Zero-point isotope shift between ¹¹²Cd¹⁶O and ¹¹⁴Cd¹⁶O

The ³Π state of ¹¹²Cd¹⁶O, not rotating and with electron spin ignored, is modelled in cm⁻¹ on the whole line by

H = −5.312206 d²/dx² + V, V = 6890y² + 300y³ − 200y⁴ − 300y⁵, y = 1 − e⁻ˣ < 1.

Here x = 2.1(r − 2.127) for a bond length r in Å, and the reduced mass 13.99459 u gives the kinetic coefficient K = 5.312206. V was fitted to B3LYP/def2-TZVPP energies from 1.89 to 2.61 Å (rms error 2 cm⁻¹ about its unrounded minimum) and made to keep a single well outside that range; the rounded numbers define H.

For ¹¹⁴Cd¹⁶O (reduced mass 14.02539 u) V is the same and K = 5.30054. With E(K) the lowest eigenvalue, bound Δ = E(5.312206) − E(5.30054), and the rms spread of r in ¹¹²Cd¹⁶O. All claims are about this model, not about experiment.

Bounds, including derived ones and any figure marked "at least", are rounded outwards (lower ones down, upper ones up). Percentages of Δ come from the printed bounds, and ⟨V⟩ is the printed upper bound less the kinetic energy.

Sturm's theorem gives V ≥ 6683(y + 0.00052)² − 0.07, a Morse curve, so at each K used below

E(K) ≥ 1.00052√(6683K) − K/4 − 0.07.

This is 187.11 for ¹¹²Cd¹⁶O and 186.91 for ¹¹⁴Cd¹⁶O. The state exp(−px − be⁻ˣ) has kinetic energy Kp/2. For ¹¹²Cd¹⁶O, p = 35.53 and b = 36 give 94.37134 and ⟨V⟩ ≈ 95.55692, so E ≤ 189.92826, with energy variance 1.452. For ¹¹⁴Cd¹⁶O, p = 35.53 and b = 36 give 94.16409 and ⟨V⟩ ≈ 95.55693, so E ≤ 189.72102, with energy variance 1.285. From V ≥ 6680(y + 0.0006)² − 1, the next levels are at least 552.5 and 551.9. Temple's inequality subtracts 1.452/362.57 and 1.285/362.18, leaving the lower bounds 189.92425 and 189.71746.

Subtracting gives −2.7 ≤ Δ ≤ 3.1 with the Morse bound, which does not even fix the sign. But H is linear in K, so E(K) is concave, and the slope Δ/0.011666 lies between those of chords reaching a distance h further out on either side, to fictitious masses. Errors in E are then multiplied by 0.011666/h, while curvature costs more as h grows. With h = 3, the Morse formula gives E(8.312206) ≥ 233.66 and E(2.30054) ≥ 123.41, so

(233.66 − 189.92826)/3 ≤ Δ/0.011666 ≤ (189.72102 − 123.41)/3, or 0.170 ≤ Δ ≤ 0.258.

The table repeats this with three grades of bound on E, each also calculated at the fictitious masses. The last multiplies the trial state by a sextic in y (4 ms per mass), which gives [189.9271074, 189.9271075] and [189.7199616, 189.7199618] for the two real ones.

Δ from | Morse | Temple | Temple, 7 functions
subtraction | [−2.7, 3.1] | [0.2032, 0.2108] | [0.2071456, 0.2071459]
h = 3 | [0.170, 0.258] | [0.183, 0.251] | [0.183, 0.251]
h = 0.8 | [0.155, 0.254] | [0.199, 0.216] | [0.199, 0.216]
h = 0.2 | [0.03, 0.38] | [0.2048, 0.2095] | [0.2050, 0.2093]
h = 0.05 | [−0.5, 0.9] | [0.2056, 0.2087] | [0.2065, 0.2078]
h = 0.01 | [−3.1, 3.5] | [0.2027, 0.2114] | [0.20693, 0.20737]

With the Morse bound, chords at h = 3 narrow the width from 2800% of Δ to 42%. With Temple's, chords at h = 0.05 narrow the width from 3.7% of Δ to 1.5%. With 7 functions, subtraction (0.00014% of Δ) beats the best chords (0.21%, at h = 0.01). The table's best ends give 0.2071456 ≤ Δ ≤ 0.2071459 cm⁻¹. The harmonic rule √6890·(√5.312206 − √5.30054) = 0.210186 is too high by at least 0.0030; less the Morse term 0.011666/4 it is 0.207270, too high by at least 0.00012.

The slope dE/dK is ⟨−d²/dx²⟩. Chords to K = 5.312206 ± 0.005, with 11 functions, put it between 17.7422 and 17.7508, so Heisenberg's inequality gives Var x ≥ 1/(4·17.7508). In the other direction, the sum rule Σₙ(Eₙ − E₀)|x₀ₙ|² = 5.312206 gives Var x ≤ 5.312206/(E₁ − E₀). From V ≥ 6680(y + 0.0006)² − 1, E₂ ≥ 908, and Lehmann's method with 10 functions proves E₁ − E₀ ≥ 372.167. Dividing by the scale 2.1 Å⁻¹, the rms spread of r in ¹¹²Cd¹⁶O lies in [5.651, 5.690] pm. A grid solution has 5.670 pm, with 1.3% of the sum rule beyond n = 1 (both uncertified). The harmonic value 5.6109 pm is too low by at least 0.040 pm.

Gaps and ratios use the printed bounds unless stated. Intermediate decimals and uncertified values are each rounded from full precision, but the Morse term is subtracted from the harmonic rule as printed.